Exactly solvable pieces for the spin-1/2 Heisenberg model on the line graph of the hyperhoneycomb lattice, J = (1/4, 1)

Spins 1/2 sit on the infinite line graph of the hyperhoneycomb lattice (a site on each of its bonds, with two sites joined if those bonds meet). Its 3D cell has six sites (A1 to A4, B1, B2), and B2(0,−1,0) is B2 shifted by (0,−1,0) cells. Each cell's twelve bonds form two symmetry classes:
class 1, J₁ = 1/4: A1–B1, A1–B2, A2–B1, A2–B2(0,−1,0), A3–B1, A3–B2(1,0,−1), A4–B1, A4–B2(0,0,−1) (making a connected net)
class 2, J₂ = 1: A1–A2, A1–A2(0,1,0), A3–A4, A3–A4(1,0,0) (making chains)
H = Σ J Sᵢ·Sⱼ counts each bond once, with ħ = 1. Bound the ground-state energy per site, e.

Decimal bounds are rounded outwards (lower ones down, upper ones up). Gaps and percentages come from the printed numbers.

Let cₖ be the mean of ⟨S·S⟩ over class k. The classes have 4/3 and 2/3 bonds per site, so e = (1/3)c₁ + (2/3)c₂. An operator inequality on a small piece, averaged over its symmetry copies, constrains c₁ and c₂ in any state. Minimizing e under such constraints gives a lower bound. A piece's sites are numbered as listed, and a sum of spins shares its letter with its quantum number.

Single bonds allow −3/4 ≤ c₁, c₂ ≤ 1/4, so e ≥ −3/4, with the optimum c = (−3/4, −3/4).

Stars.
(a) On the three-arm star {A1, A2, B1, A2(0,1,0)}, K = S₂+S₃+S₄ and T = S₁+K give S₁·K = (1/2)T(T+1) − (1/2)K(K+1) − 3/8, with minimum −5/4 at (K, T) = (3/2, 1) (next −3/4 at (1/2, 0), then 1/4 at (1/2, 1)). Its bonds 1–3 (class 1) and 1–2, 1–4 (class 2) give c₁ + 2c₂ ≥ −5/4, which the last optimum's −9/4 violates.
By (a), e = (1/3)(c₁ + 2c₂) ≥ −5/12, now at c = (−1/4, −1/2).

Simplices.
(b) On the triangle {A1, A2, B1}, T = S₁+S₂+S₃ gives S₁·S₂ + S₁·S₃ + S₂·S₃ = (1/2)T(T+1) − 9/8, with minimum −3/4 at T = 1/2 (next 3/4 at 3/2). Its bonds 1–3, 2–3 (class 1) and 1–2 (class 2) give 2c₁ + c₂ ≥ −3/4, which the last optimum's −1 violates.
The new optimum also rests on a piece of an earlier kind.
(c) On the two-arm star {A1, A2, A2(0,1,0)}, K = S₂+S₃ and T = S₁+K give S₁·K = (1/2)T(T+1) − (1/2)K(K+1) − 3/8, with minimum −1 at (K, T) = (1, 1/2) (next 0 at (0, 1/2), then 1/2 at (1, 3/2)). Its two bonds of class 2 give 2c₂ ≥ −1, which the last optimum's −1 just meets.
By (c) and (b), e = (1/4)(2c₂) + (1/6)(2c₁ + c₂) ≥ −1/4 − 1/8 = −3/8, now at c = (−1/8, −1/2).

Pieces with weighted inner bonds.
(d) On the tailed triangle {A1, A2(0,1,0), A2, B1}, K = S₃+S₄, L = S₂+K and T = S₁+L give 2S₁·L + S₃·S₄ = T(T+1) − L(L+1) + (1/2)K(K+1) − 3/2, with minimum −9/4 at (K, L, T) = (0, 1/2, 0) and (1, 3/2, 1) (next −5/4 at (1, 1/2, 0)). Its bonds 1–4, 3–4 (class 1) and 1–2, 1–3 (class 2), counted with their weights, give 3c₁ + 4c₂ ≥ −9/4, which the last optimum's −19/8 violates.
By (c) and (d), e = (1/9)(2c₂) + (1/9)(3c₁ + 4c₂) ≥ −1/9 − 1/4 = −13/36, now at c = (−1/12, −1/2).

Trial states give upper bounds.
Point the spins in a plane, with A1 at 0°, A2 at 165°, A3 at 15°, A4 at 180°, B1 at 270°, B2 at 270°, and turn them by 0°, 0° and 345° per cell along the three axes. Then c₁ = (1/8)cos 90° + (1/8)cos 105° and c₂ = (1/4)cos 165°, so e ≤ −0.1717.
Put A2 and A4 down and A1, A3, B1 and B2 up in every cell. Then 4 of 8 and 4 of 4 bonds are antiparallel, so c = (0, −1/4) and e ≤ −1/6 < −0.1666.
On each antiparallel bond of class 2, with i up and j down, now apply exp(−2iθ SˣᵢSʸⱼ), and write s = sin θ, u = cos θ. These gates commute, and a partner of spin S shortens a site's mean spin by u^(2S). Summing 2S over a site's partners gives m = 2 (A1, A2, A3, A4) and 0 (B1, B2). With g = uᵐ⁻¹, a gated bond's ⟨S·S⟩ is multiplied by gᵢgⱼ + s(gᵢ + gⱼ), and any other's by u^(2S) for each partner that its ends don't share:
  c₁ = 0
  c₂ = −(1/4)u² − (1/2)su
At s = 0.53, c ≈ (0, −0.4045) and e ≤ −0.2696.
Or isolate the bonds {A1, A2} and {A3, A4}, repeated in every cell, and leave the other two spins unpolarized. Rotation-averaged ground states make all other bonds vanish. So e ≤ (−2 × 3/4)/6 = −1/4 = −0.25.

Each row keeps the pieces above it, except in the last column. Gaps run from the exact fractions above to the −0.2696 of the gated state, relative to its magnitude.
pieces added | inequalities kept for these pieces (the strongest for each left side) | e ≥ | gap | e ≥ from these and single bonds
single bonds | 4 | −0.7500 | 178% | −0.7500
stars | 5 | −0.4167 | 55% | −0.4167
simplices | 1 | −0.3750 | 39% | −0.5000
pieces with weighted inner bonds | 11 | −0.3612 | 34% | −0.3816
The last column also rests on:
  −4c₁ + c₂ ≥ −3/4, from weights 1 (2–3) and −2 (1–2, 1–3) on the triangle {B1, A1, A2}
  for simplices, e = (1/2)c₂ + (1/6)(2c₁ + c₂) ≥ −3/8 − 1/8 = −1/2
  for pieces with weighted inner bonds, e = (2/57)(−4c₁ + c₂) + (3/19)(3c₁ + 4c₂) ≥ −1/38 − 27/76 = −29/76
Of the inequalities kept in all rows together, twelve aren't printed above, as no bound in the table needs them.

So −0.3612 ≤ e ≤ −0.2696. The gated state leaves slack 0.1910 in (c) and 0.6320 in (d). Multiplied by 1/9 and 1/9, that is 23% and 77% of the gap of 0.0916. With e ≤ −0.2696, single bonds and the lettered inequalities force −0.231 ≤ c₁ ≤ 0.192; −0.500 ≤ c₂ ≤ −0.289. Separable pairs have c₂ ≥ −1/4, so there are entangled bonds in class 2.

Varying J₁ alone also uses:
  6c₁ + 4c₂ ≥ −5/2, from weights 2 (1–2, 1–3, 1–4, 1–5) and 1 (2–3, 4–5) on the bow tie {A1, A2, B1, B2, A2(0,1,0)}
  8c₁ + 2c₂ ≥ −5/2, from weights 2 (1–2, 1–3, 1–4, 1–5) and 1 (2–3, 4–5) on the bow tie {B1, A1, A2, A3, A4}
The bound is then a broken line:
J₁ | optimal c | e ≥
0 to 3/4 | (−1/12, −1/2) | −1/3 − (1/9)J₁
3/4 to 2 | (−1/4, −1/4) | −1/6 − (1/3)J₁